Quantum Max Cut on a graph with 6 vertices and 8 edges, with weights

On 6 qubits, hᵢⱼ = (1 − SWAPᵢⱼ)/2 projects on a singlet. Bound the top eigenvalue λ of Σ w hᵢⱼ over the 8 edges:
w = 3 on 3–4, 5–6
w = 2 on 1–2, 2–4, 2–5, 4–5
w = 1 on 2–3, 2–6

Bounds are rounded outwards (lower ones down, upper ones up). Percentages come from the printed bounds, and the share of λ that the matching achieves is rounded down.

Any state's score bounds λ from below. A maximum cut, {1,4,6} | {2,3,5}, misses 2–3, 2–5, and scores 13/2 as a product state. Singlets on the matching 1–2, 3–4, 5–6 leave 1/4 on the other edges, and score 8 + 8/4 = 10.

From above, a star of d edges has Σh ≤ (d+1)/2, so the positive parts of 2⟨h⟩ − 1 form a fractional matching. Its dual, yᵢ + yⱼ ≥ w with y = 3 on {3,5} and 2 on {2} (0 elsewhere), gives λ ≤ (16 + 8)/2 = 12.

Squares of Hermitian operators are nonnegative, and expand by h² = h and {hᵢⱼ, hᵢₖ} = (hᵢⱼ + hᵢₖ − hⱼₖ)/2. Images are under (3 6)(4 5).
  (10 − 9h₁₂ − (h₂₄ + h₂₅))² = 100 − 90h₁₂ − 14(h₂₄ + h₂₅) − 4.5(h₁₄ + h₁₅) − 0.5h₄₅, weight 1
  (7 − 2(h₂₄ + h₄₅) − 6h₃₄)² = 49 − 16(h₂₄ + h₄₅) − 36h₃₄ − 6(h₂₃ + h₃₅) − 2h₂₅, weight 4, 2 images
  (3 − 2(h₂₃ + h₂₄ + h₃₄))² = 9 − 6(h₂₃ + h₂₄ + h₃₄), weight 7, 2 images
The weighted sum is ≥ 0, with constant 100 + 2×4×49 + 2×7×9 = 618. Dropping non-edges, each coefficient of −h should reach 64w:
  1–2: 90, short by 38
  2–3, 2–6: 4×6 + 7×6 = 66
  2–4, 2–5: 14 + 4×16 + 4×2 + 7×6 = 128
  3–4, 5–6: 4×36 + 7×6 = 186, short by 6 each
  4–5: 0.5 + 2×4×16 = 128.5
Since h ≤ 1, λ ≤ (618 + 50)/64 = 10.4375.

Diagonalization certifies 10.21687 ≤ λ ≤ 10.21688. Measured from the lower end, the stars are 17% off and these squares 2.2%. At level k of a hierarchy, a semidefinite program finds the best sum of squares of degree-k polynomials in Paulis or swaps:
  Pauli level 1 (9 moments): λ ≤ 11.9359, 17% off
  swap level 1 (34 moments): λ ≤ 10.21703, 0.0016% off
  Pauli level 2 (34 moments): λ ≤ 10.21688, <0.001% off
  swap level 2 (43 moments, 0.1 s): λ ≤ 10.21688, <0.001% off

Total spin 3 scores 0. For each lower total spin S, the top eigenvalue, and its bound from swap level 1 with ⟨hS²⟩ = S(S+1)⟨h⟩ imposed:
  S = 2, irrep [5,1], dimension 6 − 1 = 5: x/2 ≈ 5.203, where x² − 13x + 27 = 0; bound 5.203
  S = 1, irrep [4,2], dimension 15 − 6 = 9: 8.361; bound 8.618
  S = 0, irrep [3,3], dimension 20 − 15 = 5: x/2 ≈ 10.217, where x³ − 42x² + 555x − 2336 = 0; bound 10.217
Only S = 0 has a bound reaching λ.

By the printed squares alone, the matching achieves 10/10.4375 ≥ 95.8% of λ.